Overlapping pair projectors on a tree of six sites

Each site has d states, and Pᵢⱼ projects two sites on the pair state (i,j) = Σₖ|kk⟩/√d. Enclose the lowest eigenvalue E₀ of
  (a) H = −2P₁₂ − 3P₂₃ − 4P₃₄ − 2P₄₅ − 2P₄₆, with d = 5
  (b) H = −P₁₂ − 2P₂₃ − 2P₃₄ − P₄₅ − P₄₆, with d = 3
  (c) H = −3P₁₂ − 3P₂₃ − 3P₃₄ − 2P₄₅ − 2P₄₆, with d = 4
  (d) H = −P₁₂ − P₂₃ − 4P₃₄ − P₄₅ − P₄₆, with d = 3

Bounds, including intermediate ones, are rounded outwards (lower ones down, upper ones up). Percentages come from the rounded numbers as printed.

(a) Giving each term its own lowest eigenvalue, E₀ ≥ −13. Two projectors that share a site obey PP′P = P/d², so their ranges overlap by 1/d. Divide each bond's coupling into weights w for its two ends. Around one site, Σ wP is then at most the top eigenvalue of the Gram matrix with diagonal w and other entries √(ww′)/d. That matrix is diagonal plus rank one, so a number λ, no less than any w, is at least that eigenvalue if Σ w/(dλ − (d − 1)w) ≤ 1. Split −H into the left sides of
  2P₁₂ + (3/2)P₂₃ ≤ 2.18, as 2/2.9 + 1.5/4.9 ≤ 0.9958
  (3/2)P₂₃ + (3/2)P₃₄ ≤ 1.8, as 1.5/3 + 1.5/3 = 1
  (5/2)P₃₄ + 2P₄₅ + 2P₄₆ ≤ 3.09, as 2.5/5.45 + 2/7.45 + 2/7.45 ≤ 0.9957
So E₀ ≥ −7.07.

For an upper bound, take 5a + b + c with a = (1,2)(3,4)(5,6), b = (1,4)(2,3)(5,6), c = (1,2)(3,5)(4,6). Two such products, drawn together, form loops, and overlap by d^(loops − pairs). Pᵢⱼ multiplies that by 1 if i and j are an odd number of steps apart on a loop, by 1/d if an even number, and by 1/d² if on different loops. So
  ⟨a|H|a⟩ = −(6 + 7/25) = −157/25
  ⟨a|b⟩ = 1/5, ⟨a|H|b⟩ = −(1/5)(9 + 4/25) = −229/125
  ⟨a|c⟩ = 1/5, ⟨a|H|c⟩ = −(1/5)(8 + 2/5 + 3/25) = −213/125
  ⟨b|H|b⟩ = −(3 + 10/25) = −17/5
  ⟨b|c⟩ = 1/25, ⟨b|H|c⟩ = −(1/25)(11 + 2/5) = −57/125
  ⟨c|H|c⟩ = −(4 + 9/25) = −109/25
and ⟨H⟩ = [25·(−157/25) + 10·(−229/125) + 10·(−213/125) − 17/5 + 2·(−57/125) − 109/25]/[25 + 10·(1/5) + 10·(1/5) + 1 + 2·(1/25) + 1] ≤ −6.4682.

Hence −7.07 ≤ E₀ ≤ −6.4682, a gap of 10% of the trial energy's depth below the spectrum's mean (at −13/25).

(b) Term by term, E₀ ≥ −7. Split −H into the left sides of
  P₁₂ + P₂₃ ≤ 4/3, as 1/2 + 1/2 = 1
  P₂₃ + P₃₄ ≤ 4/3, as 1/2 + 1/2 = 1
  P₃₄ + P₄₅ + P₄₆ ≤ 5/3, as 1/3 + 1/3 + 1/3 = 1
So E₀ ≥ −13/3 ≥ −4.3334.

For an upper bound, take a + b + c with a = (1,2)(3,4)(5,6), b = (1,5)(2,3)(4,6), c = (1,6)(2,3)(4,5). So
  ⟨a|H|a⟩ = −(3 + 4/9) = −31/9
  ⟨a|b⟩ = 1/9, ⟨a|H|b⟩ = −(1/9)(6 + 1/3) = −19/27
  ⟨a|c⟩ = 1/9, ⟨a|H|c⟩ = −(1/9)(6 + 1/3) = −19/27
  ⟨b|H|b⟩ = −(3 + 4/9) = −31/9
  ⟨b|c⟩ = 1/3, ⟨b|H|c⟩ = −(1/3)(4 + 3/9) = −13/9
  ⟨c|H|c⟩ = −(3 + 4/9) = −31/9
and ⟨H⟩ = [−31/9 + 2·(−19/27) + 2·(−19/27) − 31/9 + 2·(−13/9) − 31/9]/[1 + 2·(1/9) + 2·(1/9) + 1 + 2·(1/3) + 1] = −433/111 ≤ −3.9009.

Hence −4.3334 ≤ E₀ ≤ −3.9009, a gap of 14% of the trial energy's depth below the spectrum's mean (at −7/9). Numerically (uncertified) E₀ ≈ −4.0669, so the lower bound has 62% of the slack.

(c) Term by term, E₀ ≥ −13. Split −H into the left sides of
  3P₁₂ + 3P₂₃ ≤ 3.75, as 3/6 + 3/6 = 1
  3P₃₄ + 2P₄₅ + 2P₄₆ ≤ 3.66, as 3/5.64 + 2/8.64 + 2/8.64 ≤ 0.9949
So E₀ ≥ −7.41.

For an upper bound, take 2a + b + c with a = (1,2)(3,4)(5,6), b = (1,2)(3,5)(4,6), c = (1,2)(3,6)(4,5). So
  ⟨a|H|a⟩ = −(6 + 7/16) = −103/16
  ⟨a|b⟩ = 1/4, ⟨a|H|b⟩ = −(1/4)(8 + 2/4 + 3/16) = −139/64
  ⟨a|c⟩ = 1/4, ⟨a|H|c⟩ = −(1/4)(8 + 2/4 + 3/16) = −139/64
  ⟨b|H|b⟩ = −(5 + 8/16) = −11/2
  ⟨b|c⟩ = 1/4, ⟨b|H|c⟩ = −(1/4)(7 + 3/4 + 3/16) = −127/64
  ⟨c|H|c⟩ = −(5 + 8/16) = −11/2
and ⟨H⟩ = [4·(−103/16) + 4·(−139/64) + 4·(−139/64) − 11/2 + 2·(−127/64) − 11/2]/[4 + 4·(1/4) + 4·(1/4) + 1 + 2·(1/4) + 1] = −1859/272 ≤ −6.8345.

Hence −7.41 ≤ E₀ ≤ −6.8345, a gap of 9.6% of the trial energy's depth below the spectrum's mean (at −13/16). Numerically E₀ ≈ −7.0863, so the lower bound has 56% of the slack.

(d) Term by term, E₀ ≥ −8. Split −H into the left sides of
  P₁₂ + (1/2)P₂₃ ≤ 1.1, as 1/1.3 + 0.5/2.3 ≤ 0.9867
  (1/2)P₂₃ + P₃₄ ≤ 1.1, as 0.5/2.3 + 1/1.3 ≤ 0.9867
  3P₃₄ + P₄₅ + P₄₆ ≤ 3.34, as 3/4.02 + 1/8.02 + 1/8.02 ≤ 0.9957
So E₀ ≥ −5.54.

For an upper bound, take 4a + b with a = (1,2)(3,4)(5,6), b = (1,2)(3,5)(4,6). So
  ⟨a|H|a⟩ = −(5 + 3/9) = −16/3
  ⟨a|b⟩ = 1/3, ⟨a|H|b⟩ = −(1/3)(6 + 1/3 + 1/9) = −58/27
  ⟨b|H|b⟩ = −(2 + 6/9) = −8/3
and ⟨H⟩ = [16·(−16/3) + 8·(−58/27) − 8/3]/[16 + 8·(1/3) + 1] = −2840/531 ≤ −5.3483.

Hence −5.54 ≤ E₀ ≤ −5.3483, a gap of 4.3% of the trial energy's depth below the spectrum's mean (at −8/9). Numerically E₀ ≈ −5.4368, so the lower bound has 54% of the slack.